15 particles with the Coulomb repulsion 1/r in a periodic 2D cell

15 identical classical particles lie in a periodic cell of area 15, which is a 1 : √2 rectangle. They and their images interact by v(r) = 1/r, in a uniform neutralizing background. Enclose e₀, the least value of the energy per particle e.

Bounds, including those on the frustration, are rounded outwards (lower ones down, upper ones up) after allowing for numerical error, which can move even a round value. Gaps come from the printed bounds.

The edges are 3.257, 4.606, and the wave exp(2πik·x) with indices (n₁ n₂) has k² = q/21.213, where q = 2n₁² + n₂². Take Ewald's split v = s + w with s = erfc(√π r)/r, and let a hat denote the Fourier transform. Then e = b + ½ Σ s(r) + ½ Σ m ŵ(k). The first sum is over a particle's partners and images, averaged over particles, and the second over k ≠ 0, with m = |Σ exp(2πik·x)|²/225. The constant is b = [−ŝ(0) − w(0)]/2 = −2. Both sums are nonnegative, so e₀ ≥ −2.0001.

A Bravais lattice fits if its reciprocal basis has integer indices with determinant ±15. The best found are:
basis | q | first three r (partners) | ½ Σ s | ½ Σ m ŵ | e, at most
(3 2) (0 5) | 22, 25 | 1.018 (2), 1.086 (2), 1.128 (2) | 0.02065 | 0.02065 | −1.95870
(3 1) (0 5) | 19, 25 | 0.946 (2), 1.086 (2), 1.266 (2) | 0.025904 | 0.025904 | −1.9481
(1 4) (3 −3) | 18, 27 | 0.921 (2), 1.128 (2), 1.247 (2) | 0.02834 | 0.02834 | −1.9433
(3 0) (0 5) | 18, 25 | 0.921 (2), 1.086 (2), 1.424 (4) | 0.02923 | 0.02923 | −1.9415
None of 304 numerical descents beats the first.

Following Delsarte and Yudin, move a function g(x) = Σ g_k cos(2πk·x)/15 from the first sum to the second. Both stay nonnegative if g lies below s summed over images and g_k ≥ −ŵ(k), and the bound rises by [g₀ − g(0)]/2. Linear programs find g, and Taylor bounds on boxes prove the inequality. Gaps are relative to the 0.0413 between b and the upper bound. Unused waves have g_k = 0, so their ½ Σ m ŵ is dropped, which is listed for the best trial on the same scale. The relaxed (dual) optimum can give an unused wave an impossible m ≤ −0.002, and the first with k² < 5.5 is named.
q up to | waves | lower bound | gap | dropped | violated | seconds
6 | 14 | −1.9936 | 85% | 50% | m(2 0) = −0.36 | 0.2
12 | 30 | −1.9810 | 54% | 50% | m(2 3) = −0.28 | 0.1
22 | 50 | −1.9747 | 39% | 25% | m(3 4) = −0.084 | 0.2
44 | 100 | −1.95968 | 2.4% | under 0.1% | m(4 4) = −0.10 | 0.3
68 | 154 | −1.95919 | 1.2% | under 0.1% | m(5 5) = −0.011 | 1.0
102 | 234 | −1.95915 | 1.1% | under 0.1% | m(7 3) = −0.012 | 1.6
So −1.95915 ≤ e₀ ≤ −1.95870.

Some waves of the best certificate, with m averaged over those related by symmetry (uncertified; 0 means zero within the solvers' tolerance):
indices | number | q | k | ŵ | ŵ + g_k | m, relaxed | m, trial
(0 1) | 2 | 1 | 0.217 | 2.70 | 2.71 | 0 | 0
(1 0) | 2 | 2 | 0.307 | 1.44 | 1.43 | 0 | 0
(1 1) | 4 | 3 | 0.376 | 0.920 | 0.909 | 0 | 0
(1 3) | 4 | 11 | 0.720 | 0.0987 | 0.0656 | 0 | 0
(2 2) | 4 | 12 | 0.752 | 0.0790 | 0.0510 | 0 | 0
(0 4) | 2 | 16 | 0.868 | 0.0340 | 0.00648 | 0 | 0
(2 3) | 4 | 17 | 0.895 | 0.0277 | 0.00675 | 0 | 0
(1 4) | 4 | 18 | 0.921 | 0.0227 | 0.0013 | 0 | 0
(3 0) | 2 | 18 | 0.921 | 0.0227 | 0 | 0.0029 | 0
(3 1) | 4 | 19 | 0.946 | 0.0187 | 0 | 0.0075 | 0
(3 2) | 4 | 22 | 1.018 | 0.0105 | 0 | 0.45 | 0.50
(2 4) | 4 | 24 | 1.064 | 0.00721 | 0 | 0.056 | 0
(0 5) | 2 | 25 | 1.086 | 0.00599 | 0 | 0.92 | 1
(1 5) | 4 | 27 | 1.128 | 0.00415 | 0 | 0.018 | 0
(3 3) | 4 | 27 | 1.128 | 0.00415 | 0 | 0.50 | 0.50
(4 0) | 2 | 32 | 1.228 | 0.00169 | 0 | 0.037 | 0
(2 5) | 4 | 33 | 1.247 | 0.00142 | 0.00479 | 0 | 0
(4 1) | 4 | 33 | 1.247 | 0.00142 | 0 | 0.0040 | 0
(3 4) | 4 | 34 | 1.266 | 0.00119 | 0.00454 | 0 | 0
(0 6) | 2 | 36 | 1.303 | 0.000839 | 0.0013 | 0 | 0
Over all waves, and from unrounded values, the trial's ½ Σ (ŵ + g_k) m is under 1% of the gap, and its pairs' s − g is the rest.

The infinite triangular crystal has e = −1.96052. This cell provably frustrates it, by between 0.0013 and 0.0019 per particle.